Conserved strings in a compass model on two triangles that share a side

Each site has a spin ½ with Pauli matrices X, Y, Z, and a string is a product of these. Find the lowest eigenvalue E₀, and the next, of
  (a) H = −Z₁Z₂ − X₁X₃ − 4Y₂Y₃ − X₂X₄ − Z₃Z₄
  (b) H = −Z₁Z₂ − 3X₁X₃ − Y₂Y₃ − X₂X₄ − 3Z₃Z₄
  (c) H = −X₁X₂ − Z₁Z₃ − Y₂Y₃ − Z₂Z₄ − X₃X₄
  (d) H = −2Y₁Y₂ − 2X₁X₃ − Z₂Z₃ − 2X₂X₄ − 2Y₃Y₄

Lower bounds are rounded down. Percentages come from the rounded numbers as printed.

(a) A sum Σ aP of mutually anticommuting strings squares to Σ a², so it is at least −√(Σ a²). Splitting the terms into such groups,
  −Z₁Z₂ − X₁X₃ ≥ −√(1 + 1) = −√2
  −4Y₂Y₃ − X₂X₄ − Z₃Z₄ ≥ −√(16 + 1 + 1) = −3√2
and E₀ ≥ −4√2 ≥ −5.6569.

The independent strings q₁ = X₁X₂X₃X₄ and q₂ = Z₁Z₂Z₃Z₄ commute with each other and with every term, so each can be set to ±1. Since Z₃Z₄ = q₂·Z₁Z₂, X₂X₄ = q₁·X₁X₃,
  H = (−1 − q₂)Z₁Z₂ + (−1 − q₁)X₁X₃ − 4Y₂Y₃.
Here Z₁Z₂, X₁X₃ and Y₂Y₃ anticommute. In a sector their sum is traceless, and gives a square root with either sign.

Each row is a sector. Its lowest level is the constant, if any, minus the length of each vector of coefficients.
q₁ q₂ | coefficients of Z₁Z₂, X₁X₃, Y₂Y₃ | lowest level
+ + | (−2, −2, −4) | −2√6 ≈ −4.899
+ − | (0, −2, −4) | −2√5 ≈ −4.472
− + | (−2, 0, −4) | −2√5 ≈ −4.472
− − | (0, 0, −4) | −4

Each choice of the q's and of the roots' signs holds two states. So E₀ = −2√6 ≈ −4.8990, with two states. The next level is −2√5, and the gap is −2√5 + 2√6 ≈ 0.4268. The first bound was 15% too low.

(b) Grouping the terms,
  −Z₁Z₂ − X₂X₄ ≥ −√(1 + 1) = −√2
  −3X₁X₃ − Y₂Y₃ − 3Z₃Z₄ ≥ −√(9 + 1 + 9) = −√19
and E₀ ≥ −√2 − √19 ≥ −5.7732.

As before,
  H = (−1 − 3q₂)Z₁Z₂ + (−3 − q₁)X₁X₃ − Y₂Y₃.

q₁ q₂ | coefficients of Z₁Z₂, X₁X₃, Y₂Y₃ | lowest level
+ + | (−4, −4, −1) | −√33 ≈ −5.745
+ − | (2, −4, −1) | −√21 ≈ −4.583
− + | (−4, −2, −1) | −√21 ≈ −4.583
− − | (2, −2, −1) | −3

Each choice of the q's and of the roots' signs holds two states. So E₀ = −√33 ≈ −5.7446, with two states. The next level is −√21, and the gap is −√21 + √33 ≈ 1.1620. The first bound was 0.50% too low.

(c) Grouping the terms,
  −X₁X₂ − Z₁Z₃ ≥ −√(1 + 1) = −√2
  −Y₂Y₃ − X₃X₄ − Z₂Z₄ ≥ −√(1 + 1 + 1) = −√3
and E₀ ≥ −√2 − √3 ≥ −3.1463.

Since X₃X₄ = q₁·X₁X₂, Z₂Z₄ = q₂·Z₁Z₃,
  H = (−1 − q₁)X₁X₂ + (−1 − q₂)Z₁Z₃ − Y₂Y₃.
Here X₁X₂, Z₁Z₃ and Y₂Y₃ anticommute. In a sector their sum is traceless, and gives a square root with either sign.

q₁ q₂ | coefficients of X₁X₂, Z₁Z₃, Y₂Y₃ | lowest level
+ + | (−2, −2, −1) | −3
+ − | (−2, 0, −1) | −√5 ≈ −2.236
− + | (0, −2, −1) | −√5 ≈ −2.236
− − | (0, 0, −1) | −1

Each choice of the q's and of the roots' signs holds two states. So E₀ = −3, with two states. The next level is −√5, and the gap is 3 − √5 ≈ 0.7639. The first bound was 4.9% too low.

(d) Grouping the terms,
  −2Y₁Y₂ − 2X₁X₃ ≥ −√(4 + 4) = −2√2
  −Z₂Z₃ − 2X₂X₄ − 2Y₃Y₄ ≥ −√(1 + 4 + 4) = −3
and E₀ ≥ −3 − 2√2 ≥ −5.8285.

The independent strings q₁ = X₁X₂X₃X₄ and q₂ = Y₁Y₂Y₃Y₄ commute with each other and with every term, so each can be set to ±1. Since Y₃Y₄ = q₂·Y₁Y₂, X₂X₄ = q₁·X₁X₃,
  H = (−2 − 2q₂)Y₁Y₂ + (−2 − 2q₁)X₁X₃ − Z₂Z₃.
Here Y₁Y₂, X₁X₃ and Z₂Z₃ anticommute. In a sector their sum is traceless, and gives a square root with either sign.

q₁ q₂ | coefficients of Y₁Y₂, X₁X₃, Z₂Z₃ | lowest level
+ + | (−4, −4, −1) | −√33 ≈ −5.745
+ − | (0, −4, −1) | −√17 ≈ −4.123
− + | (−4, 0, −1) | −√17 ≈ −4.123
− − | (0, 0, −1) | −1

Each choice of the q's and of the roots' signs holds two states. So E₀ = −√33 ≈ −5.7446, with two states. The next level is −√17, and the gap is −√17 + √33 ≈ 1.6215. The first bound was 1.5% too low.